Is there a gap in a qutrit chain with the moves 01 ↔ 12, 02 ↔ 21 and 10 ↔ 22?

Each site of an infinite chain has the states |0⟩, |1⟩, |2⟩, and H = Σhᵢ, where hᵢ acts on 2 consecutive sites as P₁ + P₂ + P₃ + (1/2)P₄, with orthogonal projectors on
P₁: 3|01⟩ − |12⟩
P₂: 3|02⟩ + |21⟩
P₃: 2|10⟩ − |22⟩
P₄: the span of |11⟩, |20⟩
Bound Δ, the infimum of the positive spectrum over all finite defects and domain walls between zero-energy states.

All bounds are rounded outwards (lower ones down, upper ones up). The percentage width comes from the printed bounds, as does the percentage after “at least”, which is rounded down.

Up to period 3, the repeating pattern on which no term acts is 0.

Upper bounds. H maps a finite defect in such patterns only to other shapes and positions of it, and any positive level among these is at least Δ (z is the Bloch phase per step, tried at ±1). A search of hundreds of defects for low levels gave this example:
- …000 1 000… reaches more than 1000 shapes. Keeping 3, 10, 40, 200, 1000 of them, always adding the narrowest neighbour (widths up to 2, 3, 4, 6, 7), and minimizing ⟨H²⟩/⟨H⟩, which ignores zero modes, gives Δ ≤ 1.17, 1.04, 0.994, 0.959, 0.954, the last at z = 1.

On 3 sites, h₁+h₂ splits the strings on which it acts into connected classes:
001 012 110 122: [[9,−3,0,0], [−3,10,0,−3], [0,0,13,−4], [0,−3,−4,3]]/10, characteristic polynomial 1000x⁴ − 3500x³ + 3990x² − 1535x + 81, eigenvalues 0.0623, 0.696, 1.26, 1.48
002 021 211: [[9,3,0], [3,10,3], [0,3,6]]/10, characteristic polynomial 200x³ − 500x² + 372x − 81, eigenvalues 0.391, 0.777, 1.33
010 022 120 201 212: [[17,−4,−3,0,0], [−4,11,0,0,3], [−3,0,6,0,0], [0,0,0,14,−3], [0,3,0,−3,2]]/10, eigenvalues 0.0395, 0.509, 1.01, 1.48, …
011 020 102 121 210 222: [[14,0,0,−3,0,0], [0,14,0,0,3,0], [0,0,17,3,0,−4], [−3,0,3,2,0,0], [0,3,0,0,9,−4], [0,0,−4,0,−4,4]]/10, eigenvalues 0.0217, 0.144, 0.931, 1.46, …
100 220: [[8,−4], [−4,7]]/10, characteristic polynomial 10x² − 15x + 4, eigenvalues (15 − √65)/20, (15 + √65)/20
101 112 202 221: [[17,−3,0,−4], [−3,6,0,0], [0,0,14,3], [−4,0,3,3]]/10, characteristic polynomial 400x⁴ − 1600x³ + 2004x² − 808x + 69, eigenvalues 0.116, 0.544, 1.46, 1.88
111: 1
200: 1/2

A short certificate, checked exactly, is M = 0.2{h₁,h₂} + 0.6{h₂,h₃} + 0.2{h₃,h₄} + 0.5{h₁,h₃} + 0.5{h₂,h₄} + {h₁,h₄} + ΣᵢΣ_P aᵢ(P) g(P) Pᵢ ≥ 0, where h = Σg(P) P:
projector | g | a₁, a₂, a₃, a₄ | g − Σa
P₁ | 1 | 0, 0.4, 0.45, 0.04 | 0.11
P₂ | 1 | 0, 0.3, 0.45, 0.14 | 0.11
P₃ | 1 | 0.1, 0.4, 0.3, 0.09 | 0.11
P₄ | 1/2 | 0.01, 0.2, 0.2, −0.02 | 0.11
The anticommutators have total weight 1 at each distance up to 3, as in H², and farther terms commute and have products ≥ 0. So the translates of M add up to at most H² − 0.11H, and Δ ≥ 0.11.

Lower bounds. Let εₘ be the least nonzero level of m consecutive terms with open ends. Terms more than 1 apart commute, so their products are ≥ 0, and ‖h‖ ≤ 1. Squaring the block and adding its translates, as Knabe did, then gives Δ ≥ (mεₘ − 1)/(m − 1), which no length below makes positive. Gosset and Mozgunov's weights j(m + 1 − j) on the terms give (35/32)(ε₅ − 1/7) at m = 5. More flexibly, a semidefinite program makes Σᵢⱼhᵢhⱼ/(m − |i − j|) − γΣhᵢ/m + Y⊗1 − 1⊗Y ≥ 0 on the block, where Y acts on the excited states of m − 1 terms, within each class of strings that they connect. Over all translates Y cancels and only distant products are missing, so H² ≥ γH and Δ ≥ γ.
m | largest matrix | εₘ ≥ | in the class of | Gosset–Mozgunov | unknowns in Y | γ | seconds
2 | 6 | 0.0217 | 011 | none | 5 | fails (≈ −0.59) | 0.03
3 | 16 | 0.0565 | 0101 | none | 67 | 0.121 | 0.09
4 | 48 | 0.1041 | 00100 | none | 574 | 0.227 | 0.3
5 | 146 | 0.1429 | 000100 | 0.0000468 | 5575 | 0.319 | 35

What mattered at m = 4. Each version of that inequality is limited by a worst block state (uncertified), whose products at distance 0, 1, … add up to about the best γ, in units of its energy. With Y = 0 it has 14, 35, 38, 13% of its energy on successive terms, whereas Y forces equal shares.
version | % of its energy in the leading parts of h | products by distance | γ
Y = 0 | P₄: 36, P₁: 31, P₃: 22, P₂: 11 | 0.820, −1.061, 0.181, 0.014 | none
no products beyond distance 1 | P₄: 39, P₁: 26, P₃: 23, P₂: 12 | 0.804, −0.934 | none
full | P₄: 33, P₁: 31, P₃: 24, P₂: 12 | 0.837, −0.922, 0.269, 0.045 | 0.227

So 0.319 ≤ Δ ≤ 0.954, a width of 67% of the upper bound. The level ε₅ ≤ 0.1430, with 13, 26, 30, 23, 8% of its energy on successive terms, lies at least 55% below Δ: the ends put it inside the bulk gap.